Exactly solvable pieces for the spin-1 Heisenberg model on a 1/6-depleted body-centred cubic lattice, J = (1, 1, 1, 1)

Spins 1 sit on an infinite body-centred cubic lattice with 1/6 of its sites removed. Its 3D cell has five sites (A1, A2, B1, B2, C), and B1(1,0,0) is B1 shifted by (1,0,0) cells. Each cell's 16 bonds form four symmetry classes:
class 1, J₁ = 1: A1–B1, A1–B1(1,0,0), A1–B1(0,−1,0), A1–B1(1,−1,0), A2–B2, A2–B2(1,0,0), A2–B2(0,−1,0), A2–B2(1,−1,0) (making sheets)
class 2, J₂ = 1: A1–C, A1–C(1,0,0), A2–C(0,0,1), A2–C(1,0,1) (making one-dimensional strands)
class 3, J₃ = 1: A1–A2, A1–A2(−1,0,0) (making chains)
class 4, J₄ = 1: B1–B2, B1–B2(−1,0,0) (making chains)
H = Σ J Sᵢ·Sⱼ counts each bond once, with ħ = 1. Bound the ground-state energy per site, e.

Decimal bounds are rounded outwards (lower ones down, upper ones up). Gaps and percentages come from the printed numbers.

Let cₖ be the mean of ⟨S·S⟩ over class k. The classes have 8/5, 4/5, 2/5 and 2/5 bonds per site, so e = (8/5)c₁ + (4/5)c₂ + (2/5)c₃ + (2/5)c₄. An operator inequality on a small piece, averaged over its symmetry copies, constrains c₁, c₂, c₃ and c₄ in any state. Minimizing e under such constraints gives a lower bound. A piece's sites are numbered as listed, and a sum of spins shares its letter with its quantum number.

Single bonds allow −2 ≤ c₁, c₂, c₃, c₄ ≤ 1, so e ≥ −32/5, with the optimum c = (−2, −2, −2, −2).

Stars.
(a) On the four-arm star {C, A1, A1(−1,0,0), A2(0,0,−1), A2(−1,0,−1)}, K = S₂+S₃+S₄+S₅ and T = S₁+K give S₁·K = (1/2)T(T+1) − (1/2)K(K+1) − 1, with minimum −5 at (K, T) = (4, 3) (next −4 at (3, 2), then −3 at (2, 1)). Its four bonds of class 2 give 4c₂ ≥ −5, which the last optimum's −8 violates.
(b) On the six-arm star {B1, A1, B2, A1(−1,0,0), A1(0,1,0), B2(−1,0,0), A1(−1,1,0)}, K = S₂+…+S₇ and T = S₁+K give S₁·K = (1/2)T(T+1) − (1/2)K(K+1) − 1, with minimum −7 at (K, T) = (6, 5) (next −6 at (5, 4), then −5 at (4, 3)). Its bonds 1–2, 1–4, 1–5, 1–7 (class 1) and 1–3, 1–6 (class 4) give 4c₁ + 2c₄ ≥ −7, which the last optimum's −12 violates.
(c) On the eight-arm star {A1, A2, B1, C, A2(−1,0,0), B1(1,0,0), B1(0,−1,0), C(1,0,0), B1(1,−1,0)}, K = S₂+…+S₉ and T = S₁+K give S₁·K = (1/2)T(T+1) − (1/2)K(K+1) − 1, with minimum −9 at (K, T) = (8, 7) (next −8 at (7, 6), then −7 at (6, 5)). Its bonds 1–3, 1–6, 1–7, 1–9 (class 1), 1–4, 1–8 (class 2) and 1–2, 1–5 (class 3) give 4c₁ + 2c₂ + 2c₃ ≥ −9, which the last optimum's −16 violates.
By (a), (b) and (c), e = (1/10)(4c₂) + (1/5)(4c₁ + 2c₄) + (1/5)(4c₁ + 2c₂ + 2c₃) ≥ −1/2 − 7/5 − 9/5 = −37/10, now at c = (−9/8, −5/4, −1, −5/4).

Complete multipartite pieces.
(d) On the square {A1, A2(0,0,−1), C, C(1,0,0)} (opposite corners first), K = S₁+S₂, L = S₃+S₄ and T = K+L give K·L = (1/2)T(T+1) − (1/2)L(L+1) − (1/2)K(K+1), with minimum −6 at (K, L, T) = (2, 2, 0) (next −5 at (2, 2, 1)). Its four bonds of class 2 give 4c₂ ≥ −6, which the last optimum's −5 satisfies.
They gain nothing, as c = (−9/8, −5/4, −1, −5/4) still satisfies all 14 inequalities kept for these pieces. The others aren't listed here.

Trial states give upper bounds.
Put A2, B1 and C down and A1 and B2 up, reversing with each step along the third axis. Then 8 of 8, 4 of 4, 2 of 2 and 2 of 2 bonds are antiparallel, so c = (−1, −1, −1, −1) and e ≤ −16/5 = −3.2.
On each antiparallel bond, with i up and j down, now apply exp(−2iθ SˣᵢSʸⱼ), and write s = sin θ, u = cos θ. These gates commute, and a partner of spin S shortens a site's mean spin by u^(2S). Summing 2S over a site's partners gives m = 16 (A1, A2), 12 (B1, B2) and 8 (C). With g = uᵐ⁻¹, a gated bond's ⟨S·S⟩ is multiplied by gᵢgⱼ + s(gᵢ + gⱼ):
  c₁ = −u²⁶ − su¹¹ − su¹⁵
  c₂ = −u²² − su⁷ − su¹⁵
  c₃ = −u³⁰ − 2su¹⁵
  c₄ = −u²² − 2su¹¹
At s = 0.08, c ≈ (−1.0734, −1.0863, −1.0607, −1.0863) and e ≤ −3.4452.

Each row keeps the pieces above it, except in the last column. Gaps run from the exact fractions above to the −3.4452 of the gated state, relative to its magnitude.
pieces added | inequalities kept for these pieces (the strongest for each left side) | e ≥ | gap | e ≥ from these and single bonds
single bonds | 8 | −6.4000 | 86% | −6.4000
stars | 23 | −3.7000 | 7.4% | −3.7000
complete multipartite pieces | 14 | −3.7000 | 7.4% | −4.2000
The last column also rests on:
  4c₁ + 2c₂ ≥ −8, from equal weights on the complete bipartite graph of 2 + 3 sites {A1, A1(1,0,0), B1(1,0,0), C(1,0,0), B1(1,−1,0)}
  4c₁ + 2c₃ + 2c₄ ≥ −10, from equal weights on the complete bipartite graph of 2 + 4 sites {A1, B2, A2, B1, A2(−1,0,0), B1(1,0,0)}
  for complete multipartite pieces, e = (1/10)(4c₂) + (1/5)(4c₁ + 2c₂) + (1/5)(4c₁ + 2c₃ + 2c₄) ≥ −3/5 − 8/5 − 2 = −21/5
Of the inequalities kept in all rows together, 31 aren't printed above, as no bound in the table needs them.

So −3.7000 ≤ e ≤ −3.4452. The gated state leaves slack 0.6548 in (a), 0.5338 in (b) and 0.4124 in (c). Multiplied by 1/10, 1/5 and 1/5, that is 26%, 42% and 32% of the gap of 0.2548. With e ≤ −3.4452, single bonds and the lettered inequalities force c₁ ≤ −0.528; −1.250 ≤ c₂ ≤ −0.613.

Varying J₃ alone also uses:
  2c₂ + 2c₃ ≥ −5, from equal weights on the four-arm star {A1, A2, C, A2(−1,0,0), C(1,0,0)}
  4c₁ + 2c₂ ≥ −7, from equal weights on the six-arm star {A1, B1, C, B1(1,0,0), B1(0,−1,0), C(1,0,0), B1(1,−1,0)}
The bound is then a broken line:
J₃ | optimal c | e ≥
0 to 1 | (−9/8, −5/4, −1, −5/4) | −33/10 − (2/5)J₃
1 to 2 | (−1, −5/4, −5/4, −3/2) | −16/5 − (1/2)J₃